Closed-form bounds for a benzenoid C₃₀H₁₆ hydrocarbon of eight rings in the Hubbard model

The molecule is C₃₀H₁₆, with the SMILES c1ccc2c(c1)cc1c3cc4ccccc4c4ccc5ccc6ccc2c1c6c5c43. Its 30 carbons, numbered in that order, have one π orbital each, and the 37 bonds are 1–2–3–4–5–6, 7–8–…–30, 1–6, 4–26, 5–7, 8–27, 9–30, 11–16, 17–30, 20–29 and 23–28. The Hamiltonian is H = −t Σ hᵢⱼ + U Σ nᵢ↑nᵢ↓, where hᵢⱼ = Σσ (c†ᵢσ cⱼσ + h.c.) hops along a bond. Here t = 1 and U = 2.4, so energies are in units of t.

We bracket E₀, the lowest energy of this finite lattice model with 30 π electrons, from the bond graph and its spectrum. Working figures are rounded, while bounds come from interval arithmetic.

Bounds are rounded outwards (lower ones down, upper ones up), and working figures to the nearest. Gaps and percentages come from the printed bounds.

The graph is bipartite, with the 15 atoms 1, 3, 5, 8, 10, 12, 14, 16, 18, 20, 22, 24, 26, 28 and 30 on one sublattice and 15 on the other, so by Lieb's theorem the ground state has spin 0. Its adjacency matrix A has no zero eigenvalues, and the eigenvalues are ±x, where y = x² solves y¹⁵ − 37y¹⁴ + 608y¹³ − … − 1225 = 0. So x = 2.67416, 2.37543, 2.21940, 1.91065, 1.89098, 1.56617, 1.43042, 1.31635, 1.30397, 1 (three times), 0.80858, 0.55802 and 0.39603. Dropping the repulsion gives E₀ ≥ −2Σx ≥ −42.901.

Langer and Mattis's bound splits H − 18 by spin, into two copies of Tσ + 0.6Σsᵢ(nᵢσ − ½), where Tσ is one spin's hopping and sᵢ = 2nᵢ,−σ − 1 = ±1 is conserved. With s the diagonal matrix of those signs, each is at least −½tr√(A² + 0.36 − 0.6(As + sA)). Changing sign on one sublattice reverses only the last term, so by concavity it can be dropped:
E₀ ≥ 18 − tr√(A² + 0.36) ≈ 18 − 2(2.7406 + 2.4500 + 2.2991 + 2.0026 + 1.9839 + 1.6772 + 1.5512 + 1.4466 + 1.4354 + 3×1.1662 + 1.0069 + 0.8194 + 0.7189) = −29.2608, and the certified bound is E₀ ≥ −29.261.

Counting closed walks avoids the eigenvalues. From tr A² = 74, Jensen's inequality gives E₀ ≥ 18 − 30√(37/15 + 0.36) ≥ −32.439. The graph has 37 bonds, 58 two-bond paths, 93 three-bond paths, 14 three-armed stars and eight 6-cycles, so tr A⁴ = 2×37 + 4×58 = 306 and tr A⁶ = 2×37 + 12×58 + 6×93 + 12×14 + 12×8 = 1592. The Gauss rule with these moments of y = x² has nodes at the roots of 926y² − 6279y + 6043, 1.1613 and 5.6195, with weights 21.2159 and 8.7841. It can only overestimate √(y + 0.36), whose fourth derivative is negative, so E₀ ≥ −29.648, which recovers 88% of the 3.178 that Jensen lost.

For upper bounds, let the two spins fill the negative levels of −A with opposite staggered potentials ±Δ. At Δ = 0.3, with ω = √(x² + Δ²), each eigenvalue ±x contributes −x²/ω to the hopping energy and Δ/ω to the total staggered moment.

x | eigenvalues | ω | x²/ω | Δ/ω
2.67416 | 2 | 2.69094 | 2.65748 | 0.11149
2.37543 | 2 | 2.39430 | 2.35671 | 0.12530
2.21940 | 2 | 2.23958 | 2.19940 | 0.13395
1.91065 | 2 | 1.93406 | 1.88752 | 0.15511
1.89098 | 2 | 1.91463 | 1.86762 | 0.15669
1.56617 | 2 | 1.59464 | 1.53821 | 0.18813
1.43042 | 2 | 1.46154 | 1.39996 | 0.20526
1.31635 | 2 | 1.35010 | 1.28344 | 0.22221
1.30397 | 2 | 1.33804 | 1.27077 | 0.22421
1.00000 | 6 | 1.04403 | 0.95783 | 0.28735
0.80858 | 2 | 0.86244 | 0.75808 | 0.34785
0.55802 | 2 | 0.63355 | 0.49149 | 0.47352
0.39603 | 2 | 0.49683 | 0.31568 | 0.60383

The hopping energy is −41.79970, and the moment per atom is m = 0.253973. Each atom's double occupancy is (1 − mᵢ²)/4, and uneven moments only lower the total, so this spin-density wave's repulsion is at most 18(1 − m²) ≈ 16.83896, and E₀ ≤ −24.960. A self-consistent unrestricted determinant reaches −24.996, with |n↑ − n↓| = 0.42 (7, 10), 0.35 (6, 12, 19, 24), 0.34 (21, 22), 0.33 (18, 25), 0.32 (3, 15), 0.31 (2, 14), 0.30 (1, 13), 0.27 (8, 9), 0.25 (4, 16, 17, 26) and 0.23 (5, 11, 20, 23, 27, 28, 29, 30) on the atoms in brackets.

The free determinant Φ can also be mixed with Σ(nᵢ↑ − ½)(nᵢ↓ − ½)Φ. Φ's bond orders pᵢⱼ = (sign A)ᵢⱼ are 0.615 (1–2), 0.714 (1–6), 0.705 (2–3), 0.586 (3–4), 0.527 (4–5), 0.474 (4–26), 0.562 (5–6), 0.541 (5–7), 0.678 (7–8), 0.417 (8–9), 0.494 (8–27), 0.550 (17–18), 0.562 (17–30), 0.740 (18–19), 0.539 (19–20), 0.532 (20–21), 0.545 (20–29), 0.750 (21–22), 0.523 (27–28) and 0.510 (28–29) up to symmetry. Before rounding, they have Σp⁴ = 4.863 over all pairs and Σp³ = 7.687 over bonds. By Wick's theorem the new state has norm² v = (30 + 2×4.863)/16 = 2.483, and lies (42.900 + 2×7.687)/(4v) = 5.867 above Φ. This two-state mixture has about −24.900 + 2.9335 − √(2.9335² + 5.76v), and gives E₀ ≤ −26.752.

With the two-state mixture, −29.261 ≤ E₀ ≤ −26.752, a gap of 9.4% of that state's binding energy from separate atoms. The ground state is also a trial state at any other U′, with energy E₀ + (U′ − 2.4)D, where D = Σ⟨nᵢ↑nᵢ↓⟩. Langer and Mattis's bound is −39.363 at U′ = 0.5 and −19.814 at U′ = 5.5, so (−19.814 + 26.752)/3.1 ≤ D ≤ (−26.752 + 39.363)/1.9. The mean double occupancy D/30 therefore lies between 0.074 and 0.222.